CH₃ torsion in propionyl bromide: the A–E splitting

The CH₃ group of propionyl bromide (SMILES CCC(=O)Br), with the dihedral O–C–C–C near 0°, turns about its C–C bond. In cm⁻¹, on 2π-periodic functions,

H = −5.56 d²/dφ² + V, V = 932(1 − cos 3φ)/2 + 11(1 − cos 6φ)/2.

V was fitted to MP2/def2-TZVP energies along a relaxed scan, and F = 5.56 comes from the reduced moment of inertia; the rounded numbers define H.

H mixes the waves exp(imφ) only within a class of m modulo 3. Let E_A and E_E be the lowest levels for m ≡ 0 and m ≡ 1, and bound δ = E_E − E_A. All claims are about this model, not about experiment.

Bounds, including derived ones, are rounded outwards (lower ones down, upper ones up). Widths, ratios and the difference of two Ritz values come from the printed numbers.

With c = cos 3φ, V = 477 − 466c − 11c² ≥ 0. The positive function exp(bc) has local energy Hψ/ψ = V + 50.04(bc − b²(1 − c²)). At b = 2.07 that is 262.5836 − 362.4172c + 203.4164c², least at c = 0.891, so by Barta's inequality both levels are at least 101.15.

In plane waves the diagonal is 5.56m² + 471.5, and m is coupled to m ± 3 by −233 and to m ± 6 by −2.75. For E_E keep the 5 waves m = −5, −2, 1, 4, 7, whose diagonal entries are 610.5, 493.74, 477.06, 560.46, 743.94. The lowest eigenvector of this block is about (0.269, 0.563, 0.639, 0.422, 0.159), and gives E_E ≤ 116.1.

Since V ≥ 0 and E_E ≤ 116.1, on the omitted waves H − E_E is at least the diagonal matrix 5.56m² − 116.1, which is 239.74 at m = −8, 439.9 at m = 10, 556.66 at m = −11 and 823.54 at m = 13, and larger beyond. Eliminating them (a Schur complement) therefore takes at most Σₘ H_am H_mb/(5.56m² − 116.1) from the block, as a matrix in a and b. The corners lose 233²/239.74 + 2.75²/556.66 = 226.46 at m = −5 and 233²/439.9 + 2.75²/823.54 = 123.42 at m = 7; the off-diagonal entries beside them lose 2.67 and 1.46, and the diagonal loses 0.0315 at m = −2 and 0.0172 at m = 4. With 82.9 subtracted from its diagonal, the lowered block has the positive pivots 301.1, 226.4, 149.9, 106.3, 1.2. So E_E ≥ 82.9.

Keeping more waves of least |m| in each class gives (fewer than 3 do not bound δ, and are left out):

waves | E_A | E_E | δ | width/final δ | time
3 | [−1097, 165] | ≤ 169.0 | no bound | – | 8 ms
5 | [94.3, 114.4] | [82.9, 116.1] | [−32, 22] | 910000 | 30 ms
7 | [106.50, 107.40] | [106.2, 107.7] | [−1.2, 1.2] | 40000 | 30 ms
9 | [106.863, 106.889] | [106.855, 106.904] | [−0.034, 0.041] | 1300 | 50 ms
11 | [106.87042, 106.87087] | [106.87035, 106.87131] | [−0.0006, 0.0009] | 25 | 70 ms
13 | [106.8705164, 106.8705210] | [106.870574, 106.870587] | [5.3×10⁻⁵, 7.1×10⁻⁵] | 0.30 | 100 ms
15 | [106.870517170, 106.870517202] | [106.870576665, 106.870576753] | [5.946×10⁻⁵, 5.959×10⁻⁵] | 0.0022 | 100 ms
17 | [106.87051717466, 106.87051717481] | [106.87057667718, 106.87057667764] | [5.950237×10⁻⁵, 5.950298×10⁻⁵] | 1.0×10⁻⁵ | 200 ms

With 3 waves the omitted floor, 139 at |m| = 5, is not above the rounded upper bound 169, so E_E has no Schur bound. Barta's bound misses E_A by 5.7, or 96000 times δ, and the Schur bound overtakes it with 7 waves. The two levels' brackets separate with 13 waves. The difference of two Ritz values is no bound: with 11 waves it is 0.00044. For propionyl bromide the splitting is 1.7838 to 1.7839 MHz, 1.07×10⁻⁵ of the free rotor's value 5.56 cm⁻¹.

Changing one thing at a time:

change | waves | E_A | δ | lower end/5.950237×10⁻⁵
CD₃ (F = 2.92) | 23 | [78.184, 78.185] | [6.948×10⁻⁸, 6.949×10⁻⁸] | 0.00117
CT₃ (F = 2.04) | 25 | [65.612, 65.613] | [5.734×10⁻¹⁰, 5.736×10⁻¹⁰] | 9.64×10⁻⁶
cos 6φ term dropped | 17 | [104.75, 104.76] | [6.47865×10⁻⁵, 6.47869×10⁻⁵] | 1.09
coefficient 932 lowered to 790 | 17 | [98.440, 98.441] | [0.0002050, 0.0002051] | 3.45
coefficient 932 raised to 1100 | 19 | [116.06, 116.07] | [1.528×10⁻⁵, 1.529×10⁻⁵] | 0.257

Without the term in cos 6φ H is Mathieu's operator with q = 932/50.04 ≈ 18.6251. The deep-well formula 300.24·√(2/π)·q^(3/4)·exp(−4√q) gives 6.837×10⁻⁵, which is 1.06 times the certified 6.47865×10⁻⁵.

Gaps and ratios use the printed bounds unless stated. Intermediate decimals and uncertified values are each rounded from full precision. The final splitting is the row with 17 waves.